Bose–Hubbard model on the anisotropic triangular lattice at filling 3/4

Each site of the infinite anisotropic triangular lattice (parallel chains, joined by zigzag bonds) holds any number of bosons, n = b†b. A site has 2 chain bonds and 4 zigzag bonds.
H = −Σ_chain K_ij − ½ Σ_zigzag K_ij + Σ u_i, with K_ij = b_i†b_j + h.c. and u = 15n(n − 1).
Bound e, the lowest energy per site at mean density ⟨n⟩ = 3/4.

Bounds and percentage ranges are rounded outwards (lower ends down, upper ends up). Gaps and other percentages come from the printed numbers.

Anderson's bound writes H as a sum of overlapping cluster Hamiltonians h, each at least its lowest level. A chemical potential handles the density: replacing u by v = u − 2n shifts e by −1.5. Each h conserves N = Σ n, so small N can be diagonalized (levels at or near the minimum are rounded down, to certified floors). For the tail of large N, h is bounded by a sum of one-site floors, since ±K_ij ≤ n_i + n_j.
A chain bond has h = −K₁₂ + ¼(v₁ + v₂). On |1, 1⟩, |2, 0⟩ (symmetrized) it is [−1, −2; −2, 13/2]. For N = 0…2 the lowest levels are 0, −1.5001, −1.5001. For whole n the floor is 3.75n² − 5.25n ≥ 5n − 6.5 on each end, so h ≥ 5N − 13, which is at least 2 from N = 3 on.
A zigzag bond has 1/2 times the h of a chain bond.
So e ≥ 1.5 − 1.5001 + 2 × (−0.7501) ≥ −1.501.

For the star of bonds around a site, let h be 0.51u − 1.01n at the centre, plus the mean of 0.26u − 0.46n − K over its 2 chain neighbours, plus the mean of 0.23u − 0.47n − K over its 4 zigzag neighbours. For N = 0…9 the lowest levels are 0, −1.559, −2.045, −2.349, −2.547, −2.654, −2.6551, −2.453, −1.041, 0.493. For whole n the floor is 7.65n² − 10.66n ≥ 2n − 5.01 on the centre, 1.95n² − 2.68n ≥ 2n − 2.73 on each of 2 tips and 0.8625n² − 1.23n ≥ 2n − 3.01 on each of 4 tips, so h ≥ 2N − 22.51, which is at least −2.51 from N = 10 on. The stars add up to H with u replaced by u − 1.94n, so e ≥ 1.455 − 2.6551 ≥ −1.201.

Trial states bound e from above. The best Gutzwiller product of one-site states that was found has probabilities P(0), P(1), … ≈ 0.258, 0.734, 0.008, <0.001, … with |⟨b⟩| = 0.54. From its unrounded amplitudes, on-site energy 0.243 and hopping −1.186 give e ≤ −0.943. Products of clusters of 2 sites, holding 1/2 of the chain bonds, give −0.972. Those of 3 sites, holding 2/3 of the chain bonds, give −0.982. Those of 4 sites, holding 3/4 of the chain bonds, give −0.987.

In the table, a cluster's bonds first have equal weights within a class, each with its share of its ends. Then each u, n and bond gets its own weight. The chemical potential is optimized for every entry. Sectors up to the listed N are certified one by one, on symmetric states, which hold the lowest level by Perron–Frobenius. A star's rim is the bonds among its tips. Gaps from the reweighted bounds to −0.987 are relative to T = 1.24, the size of the hopping energy in the cluster product.
clusters | sites | N ≤ | states in the largest sector | e ≥ (equal) | e ≥ (reweighted) | gap | seconds
bonds | 2, 2 | 24 | 13 | −1.501 | −1.501 | 41% | 0.2
triangles | 3 | 6 | 16 | −1.394 | −1.393 | 33% | 0.09
two triangles on one bond | 4, 4 | 7 | 60 | −1.374 | −1.368 | 31% | 0.3
stars | 7 | 11 | 851 | −1.200 | −1.200 | 17% | 0.5
stars with their rims | 7 | 11 | 3234 | −1.198 | −1.185 | 16% | 0.9

Once averaged over the lattice's symmetries, a state has the same ⟨n⟩, ⟨u⟩ and ⟨K⟩ throughout each class, and reweighting exploits that. The optimum of the equally weighted stars with their rims has these uncertified averages:
part | averages | its best share of the class's u or K
α: 1 site of degree 6 | ⟨n⟩ = 0.76, ⟨u⟩ = 0.312 | 0.38
β: 2 sites of degree 3 | ⟨n⟩ = 0.75, ⟨u⟩ = 0.316 | 0.26
γ: 4 sites of degree 3 | ⟨n⟩ = 0.74, ⟨u⟩ = 0.322 | 0.36
2 chain bonds α–β | ⟨K⟩ = 0.76 | 0.78
4 zigzag bonds α–γ | ⟨K⟩ = 0.70 | 0.75
4 zigzag bonds β–γ | ⟨K⟩ = 0.73 | 0.25
2 chain bonds γ–γ | ⟨K⟩ = 0.84 | 0.22
After reweighting, ⟨u⟩ = 0.308 on sites, ⟨K⟩ = 0.78 on chain bonds and ⟨K⟩ = 0.71 on zigzag bonds. Leaving the weights of n, of u or of the bonds unoptimized gives −1.192, −1.194 or −1.198. With all weights free, also making equivalent sites agree on every P(n) up to n = 4 adds nothing visible. At the reweighted optimum (−1.185) the 7-site cluster has N = 5 and 6 with weights 0.75 and 0.25, and P(n) ≈ 0.260, 0.730, 0.010, <0.001, … on a site of degree 6, against 0.259, 0.733, 0.008, <0.001, … in the cluster product. Thus −1.185 ≤ e ≤ −0.987, and the Gutzwiller bound is too high by 3.5% to 20% of T.

With the hopping scaled by s, using reweighted stars with their rims:
s | e ≥ | Gutzwiller e ≤ | its largest |⟨b⟩|
1/4 | −0.238 | −0.197 | 0.46
1/2 | −0.515 | −0.417 | 0.48
3/4 | −0.831 | −0.664 | 0.51
5/4 | −1.577 | −1.258 | 0.58
3/2 | −2.005 | −1.615 | 0.61
2 | −2.959 | −2.455 | 0.68
As e is concave in s, the true hopping energy at s = 1 is at least (−2.959 + 0.987)/1 = −1.972 and at most (−0.987 + 0.238)/0.75 < −0.998.